Rabi model with a Kerr term: bounds on ⟨a†a⟩

A doublet (σz = ±1, σ₊ = σ₋† = |↑⟩⟨↓|) couples to an untruncated oscillator a. In units of a's quantum,
H = a†a + 0.5σz + 0.5a†²a² + (a + a†)(σ₊ + σ₋).
Enclose ⟨a†a⟩ in the lowest of the states that H connects to |0,↓⟩ (no quanta).

Bounds are rounded outwards (lower ones down, upper ones up), and pivots are rounded down. Widths come from the printed numbers.

aσ₊ annihilates |0,↓⟩, and a†σ₊ and a†σ₋ alternately generate |0,↓⟩, |1,↑⟩, |2,↓⟩, |3,↑⟩, |4,↓⟩, …. In this chain d(n) = ⟨n|H|n⟩ and β(n) = ⟨n−1|H|n⟩², counting sites from 0.
|2j,↓⟩: d(2j) = 2j − 0.5 + 0.5(2j)(2j−1) = 2j² + j − 0.5, β(2j) = 2j.
|2j+1,↑⟩: d(2j+1) = (2j+1) + 0.5 + 0.5(2j+1)(2j) = 2j² + 3j + 1.5, β(2j+1) = 2j+1.
Thus d = −0.5, 1.5, 2.5, 6.5, 9.5, 15.5, 20.5, 28.5, … and β = 0, 1, 2, 3, 4, 5, 6, 7, ….

The lowest state is a trial state for H + εa†a, whose lowest level therefore obeys E(ε) ≤ E(0) + ε⟨a†a⟩. So E(0) is needed from above, and E(±ε) from below. The state ψ = (100, −53, 24, −6, 1) has Σψ² = 13422 and Σdψ² = −5000 + 4213.5 + 1440 + 234 + 9.5 = 897, and the links subtract 2(5300√1 + 1272√2 + 144√3 + 6√4) ≥ 14720.5, so ⟨H⟩ ≤ (897 − 14720.5)/13422 ≤ −1.0299. Its own value of a†a, (2809 + 1152 + 108 + 4)/13422 ≈ 0.303, is no bound.

For ε = 0.05, d(2j) = 2j² + 1.1j − 0.5 and d(2j+1) = 2j² + 3.1j + 1.55. For any weight q > 0, a link can lower the energy by at most qψ(n)² + (β/q)ψ(n−1)², by a completed square. So H ≥ diag R, with R(n) = d(n) − q(n) − β(n+1)/q(n+1) and q(0) = 0. The weights q(2j) = 2(2j) and q(2j+1) = 2(2j+1) give
R(2j) = 2j² + 1.1j − 0.5 − 2(2j) − 0.5 = 2j² − 2.9j − 1,
R(2j+1) = 2j² + 3.1j + 1.55 − 2(2j+1) − 0.5 = 2j² − 0.9j − 0.95.
Beyond site 4, R(n) ≥ R(5) = 5.25 ≥ x = −1.0154, so there the pivots of H − x, eliminated inwards by p(n) = d(n) − x − β(n+1)/p(n+1), are at least q(n). From q(5) = 10, rounding down:
p(4): 10.7154 − 5/10 → 10.2154
p(3): 7.6654 − 4/10.2154 → 7.2738
p(2): 3.6154 − 3/7.2738 → 3.2029
p(1): 2.5654 − 2/3.2029 → 1.9409
p(0): 0.5154 − 1/1.9409 → 0.0001
All are positive, so E(0.05) ≥ −1.0154.

For ε = −0.05, d(2j) = 2j² + 0.9j − 0.5 and d(2j+1) = 2j² + 2.9j + 1.45. The same q gives R(2j) = 2j² − 3.1j − 1 and R(2j+1) = 2j² − 1.1j − 1.05. Beyond site 4, R(n) ≥ R(5) = 4.75 ≥ x = −1.0458, and from q(5) = 10:
p(4): 10.3458 − 5/10 → 9.8458
p(3): 7.3958 − 4/9.8458 → 6.9895
p(2): 3.4458 − 3/6.9895 → 3.0165
p(1): 2.4958 − 2/3.0165 → 1.8327
p(0): 0.5458 − 1/1.8327 → 0.0001
So E(−0.05) ≥ −1.0458.

Hence ⟨a†a⟩ ≥ (−1.0154 + 1.0299)/0.05 = 0.29 and ⟨a†a⟩ ≤ (−1.0299 + 1.0458)/0.05 = 0.318. With more digits in the energies, and ⟨a†a⟩ ≈ 0.304 as the scale:
last site kept | ε | lower | upper | width/⟨a†a⟩
2 | ±0.1 | 0.09 | 0.52 | 1.4
2 | ±0.01 | −1.64 | 2.25 | 13
2 | ±0.001 | −19.2 | 19.8 | 128
4 | ±0.1 | 0.286 | 0.324 | 0.13
4 | ±0.01 | 0.297 | 0.311 | 0.046
4 | ±0.001 | 0.255 | 0.353 | 0.32
7 | ±0.1 | 0.286 | 0.323 | 0.12
7 | ±0.01 | 0.3020 | 0.3057 | 0.012
7 | ±0.001 | 0.30362 | 0.30399 | 0.0012

The curvature −E″(0) ≈ 0.36 adds about 0.36|ε| to the width at small ε, while errors in the energies are divided by |ε|. From the row with last site 7 and ε = ±0.001, 0.30362 ≤ ⟨a†a⟩ ≤ 0.30399.